Bounds on the spin states of a ligand-centred triangle of three spin-1/2 ions, with a hole

The cluster has five orbitals and six electrons, with model parameters in eV:
- ions A, B and C: orbital d₁ at ε = 1; U = 4
- ligand L: orbitals x and y at ε = −6; U = 3, J = 0.6
Each atom has Σ εᵢnᵢ + U Σ nᵢ↑nᵢ↓, plus Kanamori's (U − 5J/2)nᵢnⱼ − 2J Sᵢ·Sⱼ + J(c†ᵢ↑c†ᵢ↓cⱼ↓cⱼ↑ + h.c.) for each pair of its orbitals. The hopping −t Σσ (c†ᵢσ cⱼσ + h.c.) has t = 1.2 for A(d₁)–L(x); t = −0.6 for B(d₁)–L(x) and C(d₁)–L(x); t = 1.04 for B(d₁)–L(y); t = −1.04 for C(d₁)–L(y).

E(S) is this finite model's lowest energy with total spin S, measured from −10 eV, the rounded minimum without hopping. Which spin is lowest, and how much of the Hilbert space does a proof need?

Bounds are rounded outwards (lower ones down, upper ones up, after a tiny safety margin that can shift even round values). Differences and percentages come from the printed numbers.

Write n(s) for an atom with n electrons and spin s. The atomic multiplets used below are
- A, B and C: 0(0) at 0; 1(1/2) at 1; 2(0) at 6
- L: 0(0) at 0; 1(1/2) at −6; 2(1) at −10.8; 2(0) at −9.6 and −8.4; 3(1/2) at −12; 4(0) at −12

Sort the states of spin S into classes by the multiplet on each atom, merging classes that differ by a symmetry of the bond pattern. If a state's parts have lengths xₖ, then ⟨H⟩ ≥ Σ fₖxₖ² − 2Σ τₖₗxₖxₗ, where fₖ is class k's atomic energy and τₖₗ, for l < k, is the norm of the hopping between two classes. So this comparison matrix's lowest eigenvalue bounds E(S) from below. The matrix has 11 classes for S = 0 and eight classes for S = 1.

class | A B C L | f | τ to earlier rows, S = 0 | τ to earlier rows, S = 1 | x² at the bound, S = 0 | true weight
1 | 1(1/2) 1(1/2) 0(0) 4(0) | 0 | – | – | 0.496 | 0.522
2 | 1(1/2) 1(1/2) 1(1/2) 3(1/2) | 1 | 2.08 to 1 | 1.90 to 1 | 0.348 | 0.369
3 | 2(0) 0(0) 0(0) 4(0) | 4 | – | no such state | 0.012 | 0.004
4 | 2(0) 1(1/2) 0(0) 3(1/2) | 5 | 1.70 to 1, 2.40 to 3 | 1.70 to 1 | 0.087 | 0.060
5 | 2(0) 1(1/2) 1(1/2) 2(1) | 7.2 | 1.47 to 2, 2.08 to 4 | 1.47 to 2, 1.70 to 4 | 0.027 | 0.024
6 | 2(0) 1(1/2) 1(1/2) 2(0) | 8.4 | 1.47 to 2, 1.20 to 4 | 1.70 to 2, 1.20 to 4 | 0.014 | 0.012
7 | 2(0) 1(1/2) 1(1/2) 2(0) | 9.6 | 1.47 to 2, 1.20 to 4 | 1.34 to 2, 1.20 to 4 | 0.011 | 0.007
8 | 2(0) 2(0) 0(0) 2(1) | 11.2 | no such state | 1.70 to 4 | – | –
9 | 2(0) 2(0) 0(0) 2(0) | 12.4 | 1.70 to 4 | no such state | 0.002 | 0.001
10 | 2(0) 2(0) 0(0) 2(0) | 13.6 | 1.70 to 4 | no such state | 0.001 | 0.0004
11 | 2(0) 2(0) 1(1/2) 1(1/2) | 17 | 2.55 to 5, 1.70 to 6, 1.34 to 7, 1.20 to 9, 1.20 to 10 | 2.08 to 5, 1.47 to 6, 1.47 to 7, 1.20 to 8 | 0.002 | 0.001
12 | 2(0) 2(0) 2(0) 0(0) | 28 | 2.94 to 11 | no such state | 0.00002 | 0.00001

With their entries unrounded, the matrices' lowest eigenvalues are at least −2.454 and −2.196. Next, keep all states below a cut in f. Alone they give an upper bound. Keeping their coupling to the rest, whose own block is replaced by floors from its comparison matrix, gives a lower bound. For S = 0 the cuts keep 3, 7, 22, 34 and 43 of 50 states. The last row is a verified diagonalization, and the others took 0.1 s in all.

method | E(0) | E(1)
classes by charge alone | ≥ −2.458 | ≥ −2.124
classes by multiplet | ≥ −2.454 | ≥ −2.196
cut at 1 eV | [−2.454, 0.001] | [−2.196, 0.001]
cut at 3 eV | [−2.454, −1.638] | [−2.196, −1.463]
cut at 6 eV | [−2.377, −1.916] | [−2.092, −1.742]
cut at 10 eV | [−2.319, −2.274] | [−2.046, −2.026]
cut at 16 eV | [−2.316, −2.289] | [−2.045, −2.034]
all states | [−2.3145, −2.3144] | [−2.0447, −2.0446]

For S = 0 the multiplet bound misses the last row's upper end by 0.1396 eV, or 6.0% of |E(0)|, which measures the gain from hopping. Making the true state's couplings between classes all negative changes nothing, so the slack comes from its parts not attaining the norms and floors. Finer classes needn't help: for S = 1, splitting the charge classes by multiplet lowers the bound. The ground state is a singlet, as the same diagonalization puts the spins not shown at or above 0.66 eV, and the triplet is 269.7 to 269.9 meV higher. Given its upper bound, the rows down to classes by charge alone already exclude the other spin shown.

With every hopping scaled, the bound by multiplet and a numerical eigenvector give these brackets.

factor | E(0) | E(1) | width/|E(0)|
0.25 | [−0.2617, −0.2600] | [−0.2292, −0.2265] | 0.65%
0.5 | [−0.835, −0.817] | [−0.747, −0.723] | 2.2%
1.5 | [−4.566, −4.165] | [−4.011, −3.615] | 9.6%
2 | [−7.023, −6.286] | [−6.074, −5.348] | 12%